The total spin of the ground state of a Heisenberg magnet on the complete bipartite graph of 2 + 3 sites

Site i has spin sᵢ and spin vector Sᵢ (ħ = 1). How large can the total spin of a ground state be, and how much does a larger spin cost?
  (a) H = S₁·S₃ + S₁·S₄ + S₁·S₅ + S₂·S₃ + S₂·S₄ + S₂·S₅, with all spins 1
  (b) H = S₁·S₃ + S₁·S₄ + S₁·S₅ + S₂·S₃ + S₂·S₄ + S₂·S₅, with spin 2 on sites 1 and 2; 3/2 on sites 3, 4 and 5

(a) First take the state with
  S₃ + S₄ + S₅ (spin 3) and S₁ + S₂ (spin 2) coupled to spin 1 up, with scalar product −8 and ⟨S₁ᶻ⟩ = ⟨S₂ᶻ⟩ = −1/2, ⟨S₃ᶻ⟩ = ⟨S₄ᶻ⟩ = ⟨S₅ᶻ⟩ = 2/3
In a group of sites at its largest spin p, Sᵢ acts as sᵢ/p times the group's spin, and an inner bond gives sᵢsⱼ. The moments follow from a rule: if spins p and q are coupled to total spin S with Sᶻ = S, the first has the mean z component [S(S+1) + p(p+1) − q(q+1)]/(2S + 2). This gives ⟨H⟩ = −4/3 − 4/3 − 4/3 − 4/3 − 4/3 − 4/3 = −8.

Two groups of sites whose spins add up to p and q have, at total spin S, a scalar product of at least [S(S+1) − p(p+1) − q(q+1)]/2. When a block's field μ equals one of its allowed values of S, S(S+1)/2 − μS is least there. A multiplet of spin 2 or more has a member with Σᵢ Sᵢᶻ ≥ 2. On it, write H as the sum of the left sides in
  (S₁ + S₂)·(S₃ + S₄ + S₅) − 2(S₁ + S₂ + S₃ + S₄ + S₅)ᶻ ≥ (6 − 6 − 12)/2 − 4 = −10
  2Σᵢ Sᵢᶻ ≥ 4
The shared terms add up: −1·2 + 2 = 0 for S₁ᶻ, S₂ᶻ, S₃ᶻ, S₄ᶻ, S₅ᶻ. So its energy is at least −6.

Every ground state therefore has spin at most 1, and reaching spin 2 costs at least −6 + 8 = 2. Numerically (uncertified) the two energies are −8.000 and −6.000, so that is all of the true cost.

(b) First take the state with
  S₃ + S₄ + S₅ (spin 9/2) and S₁ + S₂ (spin 4) coupled to spin 1/2 up, with scalar product −22 and ⟨S₁ᶻ⟩ = ⟨S₂ᶻ⟩ = −2/3, ⟨S₃ᶻ⟩ = ⟨S₄ᶻ⟩ = ⟨S₅ᶻ⟩ = 11/18
This gives ⟨H⟩ = −11/3 − 11/3 − 11/3 − 11/3 − 11/3 − 11/3 = −22.

A multiplet of spin 3/2 or more has a member with Σᵢ Sᵢᶻ ≥ 3/2. On it, write H as the sum of the left sides in
  (S₁ + S₂)·(S₃ + S₄ + S₅) − (3/2)(S₁ + S₂ + S₃ + S₄ + S₅)ᶻ ≥ (15/4 − 20 − 99/4)/2 − 9/4 = −91/4
  (3/2)Σᵢ Sᵢᶻ ≥ 9/4
Here −1·(3/2) + 3/2 = 0 for S₁ᶻ, S₂ᶻ, S₃ᶻ, S₄ᶻ, S₅ᶻ. So its energy is at least −41/2 = −20.5.

Every ground state therefore has spin 1/2, and reaching spin 3/2 costs at least −41/2 + 22 = 3/2 = 1.5. Numerically the two energies are −22.000 and −20.500, so that is all of the true cost.